Freezing one spin at a time: a lower bound for a C₁₂H₁₀ hydrocarbon with two pentagons in the Hubbard model

The molecule is C₁₂H₁₀, with the SMILES C=C1C=CC(=C)C1=C1C=CC=C1. Its 12 carbons, numbered in that order, have one π orbital each, and the 13 bonds are 1–2–3–4–5–6, 7–8–9–10–11–12, 2–7, 5–7 and 8–12. The Hamiltonian is H = −Σ tᵢⱼhᵢⱼ + U Σ nᵢ↑nᵢ↓, where hᵢⱼ = Σσ (c†ᵢσ cⱼσ + h.c.) hops along a bond. The hopping tᵢⱼ is 1.1 on 1–2, 3–4, 5–6, 7–8, 9–10 and 11–12, and 0.9 on the other bonds, with U = 2.

We bound E₀, the lowest energy of this finite lattice model with 12 π electrons, from below using only 12×12 matrices.

Bounds are rounded outwards (lower ones down, upper ones up), unless marked “about”. Gaps and percentages come from the printed numbers.

The Hückel levels are −2.341, −1.915, −1.283, −1.049, −0.738, −0.547, 0.242, 0.573, 1.446, 1.638, 1.810 and 2.164, so 12 free electrons close a shell below a gap of 0.789. Minimizing the one-body part and the interaction separately gives about −15.75. From above, the best determinant found gives −9.718 and a Lanczos vector of spin 0 over 853,776 determinants gives E₀ ≤ −10.654, a correlation energy of 0.936.

Every multiplet has a state with six electrons of each spin. Write H = H↑ + H↓, where H↑ has the up spins' one-body terms and half of the interaction. The down electrons don't move in H↑ (a Falicov–Kimball model), so its minimum is found by freezing them on six atoms, raising those by 1, and filling the lowest six levels. H↓ has the same minimum. There are 924 patterns, in 308 symmetry classes, and all were bounded in interval arithmetic in 0.03 s. These are the lowest eight and the highest two. A bond is cut if just one of its ends holds a frozen electron.

frozen on | equivalent patterns | bonds cut | moving electrons there | energy ≥
{1, 3, 6, 7, 9, 11} | 4 | 11 | 1.85 | −5.5438
{1, 3, 6, 7, 9, 12} | 2 | 11 | 1.86 | −5.5373
{1, 3, 5, 7, 9, 11} | 4 | 11 | 1.84 | −5.5111
{1, 3, 5, 7, 9, 12} | 2 | 11 | 1.86 | −5.4935
{1, 3, 6, 7, 10, 11} | 2 | 9 | 1.97 | −5.4756
{1, 3, 5, 7, 10, 11} | 2 | 9 | 1.95 | −5.4485
{1, 3, 5, 8, 9, 11} | 4 | 11 | 1.85 | −5.4447
{1, 2, 4, 6, 7, 9} | 4 | 8 | 2.10 | −5.4399
{7, 8, 9, 10, 11, 12} | 1 | 2 | 2.90 | −4.8734
{3, 4, 9, 10, 11, 12} | 1 | 4 | 2.84 | −4.8612

With {1, 3, 6, 7, 9, 11} frozen, the filled levels are −1.975, −1.579, −0.959, −0.661, −0.346 and −0.025, and the next is 1.111. No pattern cuts more than its 11 bonds. Before rounding, the filled levels add up to the table's first energy, so E₀ ≥ 2×(−5.5438) = −11.0876. That closes 91% of the distance from −15.75 to the upper bound and leaves 46% of the correlation energy.

Nothing yet makes the frozen and the moving electrons share one density, as the two spins do at Sᶻ = 0 in any multiplet. Adding Σ wᵢ(nᵢ↑ − nᵢ↓) to H↑ and subtracting it from H↓ leaves H unchanged, and keeps the halves mirror images. A moving electron now pays wᵢ and a frozen one −wᵢ. The table gives mean densities per spin and atom for the pattern above, each rounded on its own, and tuned values of w, with w₁ = 0.

equivalent atoms | frozen | moving | trial state | w
1, 6 | 1 | 0.24 | 0.48 | 0
2, 5 | 0 | 0.67 | 0.50 | 0.03
3, 4 | 1/2 | 0.52 | 0.50 | 0.12
7 | 1 | 0.30 | 0.46 | 0
8 | 0 | 0.69 | 0.50 | 0.04
9, 12 | 1/2 | 0.53 | 0.52 | 0.22
10, 11 | 1/2 | 0.55 | 0.52 | 0.2

lowest patterns now | bonds cut | filled levels' sum ≥ | Σw over the pattern | energy ≥
{2, 4, 8, 9, 10, 11} | 8 | −4.6574 | 0.81 | −5.4674
{1, 3, 5, 8, 9, 11} | 11 | −4.8565 | 0.61 | −5.4665
{2, 3, 5, 8, 9, 11} | 11 | −4.8250 | 0.64 | −5.4650
{1, 3, 5, 9, 10, 12} | 10 | −4.6746 | 0.79 | −5.4646
{1, 3, 5, 7, 9, 12} | 11 | −4.8744 | 0.59 | −5.4644
{1, 3, 5, 7, 9, 11} | 11 | −4.8928 | 0.57 | −5.4628

So E₀ ≥ 2×(−5.4674) = −10.9348, and the gap shrinks by 35%, to 30% of the correlation energy. For other U and electron numbers N the same steps give:

U | N | a lowest pattern at w = 0 | bonds cut | E₀ ≥ | with tuned w | E₀ ≤ (determinant)
−4 | 12 | {2, 3, 5, 8, 9, 11} | 11 | −32.119 | −32.043 | −29.524
0.5 | 12 | {1, 3, 6, 7, 9, 11} | 11 | −14.387 | −14.320 | −14.237
4 | 12 | {1, 3, 6, 7, 9, 11} | 11 | −8.119 | −8.049 | −5.495
8 | 12 | {1, 3, 5, 7, 9, 11} | 11 | −5.014 | −5.011 | −2.809
16 | 12 | {1, 3, 5, 7, 9, 11} | 11 | −2.731 | −2.730 | −1.411
2 | 10 | {1, 3, 4, 6, 7} | 7 | −12.116 | −11.649 | −10.535
2 | 14 | {1, 2, 3, 4, 5, 8, 10} | 8 | −8.259 | −8.035 | −7.139